Quantum energy of a crystal with the diamond structure at T = 1/10

An infinite crystal has lattice vectors (0, 2, 2), (2, 0, 2) and (2, 2, 0), with A of mass 1 at (0, 0, 0), (1, 1, 1). Each pair along a unit vector n has energy ½κ(n·(u − u′))² in its displacements, with κ = 4 at distance √3 and κ = 1 at distance 2√2. With ħ and Boltzmann's constant 1, bound W, the excess of the quantum over the classical mean energy per mode.

Bounds are rounded outwards (lower ones down, upper ones up), and the gaps between them come from the printed numbers.

W is the mean of g = T(y coth y − 1), y = 5√x, over the eigenvalues x = ω² of D, the matrix of force constants. As a sum of 2Tx/(x + ν²) over Matsubara frequencies ν, g(x) has derivatives of alternating sign. Since (a − b)² ≤ 2a² + 2b² for each spring, x is at most twice the highest ω² of one atom with the rest clamped, so x ≤ 56/3.

Each site has four springs of 4 and twelve springs of 1, so its own block of D has eigenvalues 28/3, 28/3, 28/3 and it adds to tr D² 3×(28/3)² + 4×16 + 12×1 = 1012/3.

For k = 0, 1, …, the moments mₖ = ⟨xᵏ⟩ begin 1, 28/3, 1012/9, 40006/27, 1645039/81, 69242863/243, 109820459/27. The means of (56/3 − x)xᵏ begin 28/3, 556/9, 16666/27, 595297/81, 22879321/243, 912447935/729.

A Gauss, Radau or Lobatto rule replaces the spectrum by a few weighted nodes with the same moments up to order K, fixing none, one or both ends of x's range as nodes. The others are the roots of a polynomial that is orthogonal under the weight which vanishes at those ends. The rule integrates a Hermite interpolant of g, whose remainder has one sign, so rules with a node at 0 give lower bounds and the others upper bounds.
K = 1: Lobatto gives (1/2) g(0) + (1/2) g(56/3), so W ≥ 1.030.
   Gauss gives g(28/3), so W ≤ 1.428.
K = 2: Radau gives (57/253) g(0) + (196/253) g(253/21), so W ≥ 1.267.
   Radau gives (196/253) g(139/21) + (57/253) g(56/3) ≈ 0.9191 + 0.4642, so W ≤ 1.384.
K = 3: Lobatto gives 0.1688 g(0) + 0.7127 g(8333/834) + 0.1185 g(56/3) ≈ 0 + 1.055 + 0.244, so W ≥ 1.299.
   Gauss, from the roots of 342x² − 5835x + 16004, gives 0.4213 g(3.434) + 0.578739 g(13.6275) ≈ 0.3482 + 1.0103, so W ≤ 1.359.
K = 4: Radau, from the roots of 72018x² − 1393755x + 5358286, gives 0.08360 g(0) + 0.40509 g(5.2911) + 0.511312 g(14.0618) ≈ 0 + 0.42539 + 0.90755, so W ≥ 1.332.
   Radau, from the roots of 118134x² − 1850505x + 4435798, gives 0.3709 g(2.954) + 0.5886 g(12.71) + 0.04051 g(56/3) ≈ 0.2816 + 0.9904 + 0.0835, so W ≤ 1.356.
K = 5: Lobatto, from the roots of x² − 17.532x + 56.210, gives 0.056029 g(0) + 0.3697 g(4.224) + 0.55004 g(13.31) + 0.024186 g(56/3) ≈ 0 + 0.343 + 0.948 + 0.050, so W ≥ 1.341.
   Gauss, from the roots of 1791720x³ − 47922642x² + 359332275x − 619931204, gives 0.3051 g(2.456) + 0.3194 g(9.574) + 0.3755 g(14.72) ≈ 0.209 + 0.462 + 0.683, so W ≤ 1.354.

Gaps are relative to the last row's midpoint, W ≈ 1.35, and some odd K are skipped.
K | W ≥ | W ≤ | gap/W
6 | 1.3468 | 1.3529 | 0.45%
7 | 1.3481 | 1.3522 | 0.30%
8 | 1.3496 | 1.3520 | 0.18%
10 | 1.35071 | 1.35161 | 0.067%
12 | 1.35104 | 1.35147 | 0.032%
These rules and 12 exact moments took 0.7 s. The Wigner–Kirkwood series begins with about 7.7778 − 156.17 + 4899.8 − 167899 ≈ −163148, with growing terms. Over a range of T, K = 8 gives:
T | W ≥ | W ≤
2/5 | 1.063344 | 1.063373
1/5 | 1.25152 | 1.25229
1/10 | 1.3496 | 1.3520
1/20 | 1.3988 | 1.4020
1/40 | 1.4234 | 1.4270

The derivatives of √x alternate too, so the K = 12 rules put the zero-point energy per mode at 1.4504 ≤ ⟨ω⟩/2 ≤ 1.4515.